Vibrational levels v = 0 to 5 of ²⁶Mg⁶³Cu

The ²Σ⁺ state of ²⁶Mg⁶³Cu, not rotating and with electron spin ignored, is modelled in cm⁻¹ on the whole line by

H = −1.797 d²/dx² + V, V = 6550y² + 500y³ − 100y⁴ − 300y⁵, y = 1 − e⁻ˣ < 1.

Here x = 1.4(r − 2.523) for a bond length r in Å, and the reduced mass 18.39 u gives the kinetic coefficient K = 1.797. V was fitted to B3LYP/def2-TZVPP energies from 2.21 to 3.09 Å (rms error 1 cm⁻¹ about its unrounded minimum) and made to keep a single well outside that range; the rounded numbers define H.

Enclose the eigenvalues E₀ < … < E₅. Could a single Morse curve have these 6 levels? All claims are about this model, not about experiment.

Bounds, including derived ones and any figure marked "at least", are rounded outwards (lower ones down, upper ones up). Unless stated otherwise, widths and differences come from the printed numbers.

A lower bound on E₅ from a trial function needs one on E₆ first. The Morse curve M = 6370(y + 0.009)² − 13 lies under V, since V − M ≈ 12.48 − 114.7y + 180y² + 500y³ − 100y⁴ − 300y⁵ is never negative for y ≤ 1 (Sturm's theorem). Its levels, 215.9061(v + ½) − 1.797(v + ½)² − 13, are lower bounds by the min–max principle: E₀ ≥ 94.5, E₁ ≥ 306.8, E₂ ≥ 515.5, E₃ ≥ 720.6, E₄ ≥ 922.1, E₅ ≥ 1120.1 and E₆ ≥ 1314.4.

As trial functions take φ_v = exp(−(60.12 − v)x − 60.4e⁻ˣ) L_v^(120.24 − 2v)(120.8e⁻ˣ), with L a Laguerre polynomial. They are the eigenfunctions of a Morse curve close to 6555.7(y + 0.00364)², and their mean energies ε and variances σ² are rational. Kato's inequalities, ε − σ²/(β − ε) ≤ E_v ≤ ε + σ²/(ε − α) for E_(v−1) ≤ α < ε < β ≤ E_(v+1), pass each level's best bound so far to its neighbour. Going down, the first step is 1143.0118 − 49.934/(1314.4 − 1143.0118) for E₅. Going up from E₀ ≤ 108.100, the first step is 321.7224 + 22.804/213.6224 for E₁.

v | ε | σ² | lower | upper
0 | 108.0996 | 11.26 | 108.046 | 108.100
1 | 321.7224 | 22.804 | 321.613 | 321.830
2 | 532.0486 | 20.56 | 531.949 | 532.147
3 | 739.0542 | 18.06 | 738.965 | 739.142
4 | 942.7160 | 25.431 | 942.588 | 942.841
5 | 1143.0118 | 49.934 | 1142.720 | 1143.262

Lehmann's method uses all functions at once: if (H − λ)(H − 1314.4) is negative on a j-dimensional space, at least j levels lie between λ and 1314.4, and as at most 6 lie below that, E_(6−j) > λ. Take exp(−(55.12 + k)x − 60.4e⁻ˣ) for k = 0, …, N − 1, which span φ₀ to φ₅ at N = 6. With Ritz values from above, the widths, in parts per million of the fundamental (213.7 cm⁻¹), are as follows. The first row is the table above, and the others are taken before rounding. Only the first row's time includes optimizing the exponents.

functions | E₀ | E₁ | E₂ | E₃ | E₄ | E₅ | time
one each | 250 | 1000 | 930 | 830 | 1200 | 2500 | 500 ms
N = 6 | 0.014 | 0.85 | 17 | 100 | 260 | 1200 | 9 ms
N = 10 | <0.001 | <0.001 | <0.001 | <0.001 | 0.030 | 0.13 | 10 ms
N = 14 | <0.001 | <0.001 | <0.001 | <0.001 | <0.001 | <0.001 | 10 ms

Combining the same 6 functions divides the width by 18000 for E₀, and by 2.1 for E₅. For v = 2 and 3, ε is provably below E_v (by up to 0.014), so the mean alone would have been a false upper bound. The best of these enclosures for ²⁶Mg⁶³Cu, rounded outwards, are:

v | E_v | E_v − 2E_(v−1) + E_(v−2)
0 | [108.04985, 108.04986] | –
1 | [321.72182, 321.72183] | –
2 | [532.06267, 532.06268] | [−3.33114, −3.33110]
3 | [739.05473, 739.05474] | [−3.34881, −3.34877]
4 | [942.68060, 942.68061] | [−3.36621, −3.36617]
5 | [1142.92321, 1142.92322] | [−3.38328, −3.38324]

A Morse spectrum has equal second differences, so these levels are not one. Extrapolating it from the lowest three gives 10E₂ − 15E₁ + 6E₀ for v = 5. That lies in [1143.09835, 1143.09866], and is too high by at least 0.17 cm⁻¹.

Gaps and ratios use the printed bounds unless stated. Intermediate decimals and uncertified values are each rounded from full precision.